Certified bond orders and spin correlations of 1,2,4,5-tetramethylenebenzene in the Hubbard model

The molecule is C₁₀H₁₀, with the SMILES [CH2]C1=CC(=C)C(=C)C=C1[CH2]. Its 10 carbons, numbered in that order, have one π orbital each, and the 10 bonds are 1–2–3–4–5, 6–7, 8–9–10, 2–9, 4–6 and 6–8. The Hamiltonian is H = −t Σ hᵢⱼ + U Σ nᵢ↑nᵢ↓, where hᵢⱼ = Σσ (c†ᵢσ cⱼσ + h.c.) hops along a bond. Here t = 1 and U = 1, so energies are in units of t.

Consider the lowest state of this finite lattice model with 10 π electrons and total spin S = Sᶻ = 0, or the equal mixture if there are several. We bound its expectation values of nine local operators X, such as h₁₂, n₁↑n₁↓ and S₁·S₂. A bond's order is ⟨hᵢⱼ⟩/2.

Bounds are rounded outwards (lower ones down, upper ones up). Ratios and percentages come from the printed numbers.

The Hückel levels are ±2.303, ±1.618, ±1.303, ±0.618 and 0 (twice), so 10 free electrons leave an open shell, with two in the two orbitals at 0. A Lanczos vector of spin 0 over 63,504 determinants shows that the lowest singlet has ⟨H⟩ ≤ −9.5709, against −9.4025 for the best determinant found, a correlation energy of 0.1684. So that singlet's ⟨X⟩ lies between the least and greatest values over all moments that obey its ceiling on ⟨H⟩, make ⟨A†B⟩ a positive semidefinite matrix, and have ⟨A†Z⟩ = 0 for Z = Σnᵢ − 10 and the total Sᶻ and S⁺. They are also invariant under spin rotations, particle–hole conjugation and the four permutations of the atoms that preserve H. A and B run over 1, cᵢσ, nᵢ, nᵢ↑nᵢ↓, cᵢ↑cᵢ↓ and the spins Sᵢ and the families below, together with adjoints, spin-rotated images and i ↔ j.

level | added | moments | ⟨H⟩ ≥ | room under the ceiling | room/correlation energy | seconds for all X
1 | nᵢ↓cᵢ↑ on the 10 atoms | 91 | −9.8936 | 0.3227 | 192% | 1.2
2 | Sᶻᵢcⱼ↑ + S⁻ᵢcⱼ↓ on the 10 bonds; Sᶻᵢcₖ↑ + S⁻ᵢcₖ↓ on the 14 pairs i, k two bonds apart | 317 | −9.6445 | 0.0736 | 44% | 3.2
3 | c†ⱼ↓cᵢ↑cᵢ↓ on the 10 bonds; nᵢcⱼ↑ on the 10 bonds; c†ᵢσ cⱼσ′ and cᵢσ cⱼσ′ on the 10 bonds | 697 | −9.6286 | 0.0577 | 34% | 13
4 | stationarity conditions, ⟨[H, A†B]⟩ = 0, true of any eigenstate, for A and B of the form cᵢ↑ or nᵢ↓cᵢ↑ | 697 | −9.6263 | 0.0554 | 33% | 14

Each end of each interval on ⟨X⟩ has its own verified certificate.

X | level 1 | level 2 | level 3 | level 4 | symmetry-averaged trial state
h₁₂ | [1.03, 1.69] | [1.20, 1.54] | [1.232, 1.522] | [1.343, 1.446] | 1.401
h₂₃ | [0.78, 1.32] | [0.97, 1.24] | [0.981, 1.216] | [1.060, 1.138] | 1.097
h₂₉ | [0.26, 1.17] | [0.52, 0.96] | [0.562, 0.938] | [0.688, 0.777] | 0.740
h₁₂ − h₂₉ | [−0.04, 1.32] | [0.29, 0.96] | [0.334, 0.918] | [0.576, 0.745] | 0.661
n₁↑n₁↓ | [0.050, 0.241] | [0.114, 0.192] | [0.120, 0.190] | [0.141, 0.177] | 0.162
n₂↑n₂↓ | [0.148, 0.291] | [0.189, 0.246] | [0.1941, 0.2432] | [0.2134, 0.2268] | 0.2195
S₁·S₂ | [−0.59, 0.59] | [−0.310, −0.176] | [−0.303, −0.185] | [−0.265, −0.233] | −0.247
S₁·S₃ | [−0.63, 0.63] | [0.021, 0.117] | [0.032, 0.114] | [0.038, 0.107] | 0.070
S₂·S₉ | [−0.53, 0.53] | [−0.129, −0.003] | [−0.120, −0.013] | [−0.097, −0.024] | −0.062

Level 2 proves that bond 1–2 has a higher order than 2–9 and that the spins on atoms 1 and 3 are ferromagnetically correlated. Subtracting level 4's intervals of h₁₂ and h₂₉ would give [0.566, 0.758], 1.14 times as wide as bounding the difference itself. Stationarity narrows the intervals by 16% for S₁·S₃ up to 76% for h₂₉.

A worse trial state raises the ceiling. At level 3 the interval for h₂₉ then grows like this:

ceiling raised by | room | interval | width/√room
0 | 0.0577 | [0.562, 0.938] | 1.6
0.06 | 0.1177 | [0.478, 1.014] | 1.6
0.2 | 0.2577 | [0.340, 1.133] | 1.6
0.9 | 0.9577 | [−0.073, 1.440] | 1.5

From the first row to the third, the width goes as the room to the power 0.50, near the ½ expected if the least energy at fixed ⟨X⟩ is quadratic in ⟨X⟩.